Freezing one spin at a time: a lower bound for a C₁₂H₁₀ hydrocarbon with one pentagon and one hexagon in the Hubbard model

The molecule is C₁₂H₁₀, with the SMILES C=CC1=CC(=C)c2ccccc21. Its 12 carbons, numbered in that order, have one π orbital each, and the 13 bonds are 1–2–3–4–5–6, 7–8–9–10–11–12, 3–12, 5–7 and 7–12. The Hamiltonian is H = −t Σ hᵢⱼ + U Σ nᵢ↑nᵢ↓, where hᵢⱼ = Σσ (c†ᵢσ cⱼσ + h.c.) hops along a bond. Here t = 1 and U = 1, so energies are in units of t.

We bound E₀, the lowest energy of this finite lattice model with 12 π electrons, from below using only 12×12 matrices.

Bounds are rounded outwards (lower ones down, upper ones up), unless marked “about”. Gaps and percentages come from the printed numbers.

The Hückel levels are −2.436, −1.692, −1.500, −1, −0.811, −0.458, 0.301, 0.879, 1, 1.461, 2 and 2.256, so 12 free electrons close a shell below a gap of 0.759. Minimizing the one-body part and the interaction separately gives about −15.79. From above, the best determinant found gives −12.784 and a Lanczos vector of spin 0 over 853,776 determinants gives E₀ ≤ −13.008, a correlation energy of 0.224.

Every multiplet has a state with six electrons of each spin. Write H = H↑ + H↓, where H↑ has the up spins' one-body terms and half of the interaction. The down electrons don't move in H↑ (a Falicov–Kimball model), so its minimum is found by freezing them on six atoms, raising those by 0.5, and filling the lowest six levels. H↓ has the same minimum. There are 924 patterns, and all were bounded in interval arithmetic in 0.06 s. These are the lowest eight and the highest two. A bond is cut if just one of its ends holds a frozen electron.

frozen on | equivalent patterns | bonds cut | moving electrons there | energy ≥
{2, 4, 6, 8, 10, 12} | 1 | 12 | 2.29 | −6.5959
{2, 4, 6, 7, 9, 11} | 1 | 12 | 2.31 | −6.5885
{1, 3, 6, 7, 9, 11} | 1 | 12 | 2.34 | −6.5770
{2, 3, 6, 7, 9, 11} | 1 | 11 | 2.38 | −6.5711
{2, 4, 6, 7, 8, 10} | 1 | 10 | 2.40 | −6.5668
{2, 4, 6, 8, 10, 11} | 1 | 9 | 2.42 | −6.5666
{2, 4, 6, 8, 11, 12} | 1 | 10 | 2.41 | −6.5662
{2, 4, 6, 9, 11, 12} | 1 | 10 | 2.40 | −6.5655
{1, 2, 3, 4, 7, 12} | 1 | 4 | 2.86 | −6.4083
{7, 8, 9, 10, 11, 12} | 1 | 2 | 2.95 | −6.3992

With {2, 4, 6, 8, 10, 12} frozen, the filled levels are −2.234, −1.455, −1.321, −0.781, −0.509 and −0.297, and the next is 0.675. No pattern cuts more than its 12 bonds. Before rounding, the filled levels add up to the table's first energy, so E₀ ≥ 2×(−6.5959) = −13.1918. That closes 93% of the distance from −15.79 to the upper bound and leaves 82% of the correlation energy.

Nothing yet makes the frozen and the moving electrons share one density, as the two spins do at Sᶻ = 0 in any multiplet. Adding Σ wᵢ(nᵢ↑ − nᵢ↓) to H↑ and subtracting it from H↓ leaves H unchanged, and keeps the halves mirror images. A moving electron now pays wᵢ and a frozen one −wᵢ. The table gives densities per spin and atom for the pattern above, each rounded on its own, and tuned values of w, with w₁ = 0.

atom | frozen | moving | trial state | w
1 | 0 | 0.67 | 0.50 | 0
2 | 1 | 0.39 | 0.50 | −0.01
3 | 0 | 0.62 | 0.51 | 0.04
4 | 1 | 0.39 | 0.52 | 0.06
5 | 0 | 0.59 | 0.50 | 0
6 | 1 | 0.27 | 0.44 | −0.05
7 | 0 | 0.60 | 0.51 | 0.04
8 | 1 | 0.40 | 0.50 | 0.01
9 | 0 | 0.61 | 0.50 | 0.03
10 | 1 | 0.41 | 0.50 | 0.04
11 | 0 | 0.61 | 0.50 | 0.02
12 | 1 | 0.43 | 0.51 | 0.04

lowest patterns now | bonds cut | filled levels' sum ≥ | Σw over the pattern | energy ≥
{1, 3, 5, 7, 9, 11} | 12 | −6.4373 | 0.13 | −6.5673
{3, 4, 5, 8, 10, 12} | 9 | −6.3760 | 0.19 | −6.5660
{1, 3, 4, 8, 10, 12} | 9 | −6.3758 | 0.19 | −6.5658
{1, 3, 7, 9, 10, 11} | 9 | −6.3950 | 0.17 | −6.5650
{2, 4, 6, 8, 10, 12} | 12 | −6.4740 | 0.09 | −6.5640
{2, 4, 5, 8, 10, 12} | 12 | −6.4229 | 0.14 | −6.5629

So E₀ ≥ 2×(−6.5673) = −13.1346, and the gap shrinks by 31%, to 57% of the correlation energy. For other U and electron numbers N the same steps give:

U | N | a lowest pattern at w = 0 | bonds cut | E₀ ≥ | with tuned w | E₀ ≤ (determinant)
−4 | 12 | {1, 3, 5, 7, 9, 11} | 12 | −32.287 | −32.237 | −29.736
0.5 | 12 | {2, 4, 6, 8, 10, 12} | 12 | −14.412 | −14.386 | −14.288
2 | 12 | {2, 4, 6, 8, 10, 12} | 12 | −11.159 | −11.092 | −9.818
4 | 12 | {2, 4, 6, 8, 10, 12} | 12 | −8.287 | −8.245 | −5.703
8 | 12 | {2, 4, 6, 8, 10, 12} | 12 | −5.219 | −5.207 | −2.961
16 | 12 | {2, 4, 6, 8, 10, 12} | 12 | −2.876 | −2.875 | −1.495
1 | 10 | {1, 3, 4, 6, 11} | 7 | −13.395 | −13.015 | −12.720
1 | 14 | {2, 5, 8, 9, 10, 11, 12} | 8 | −11.652 | −11.278 | −11.026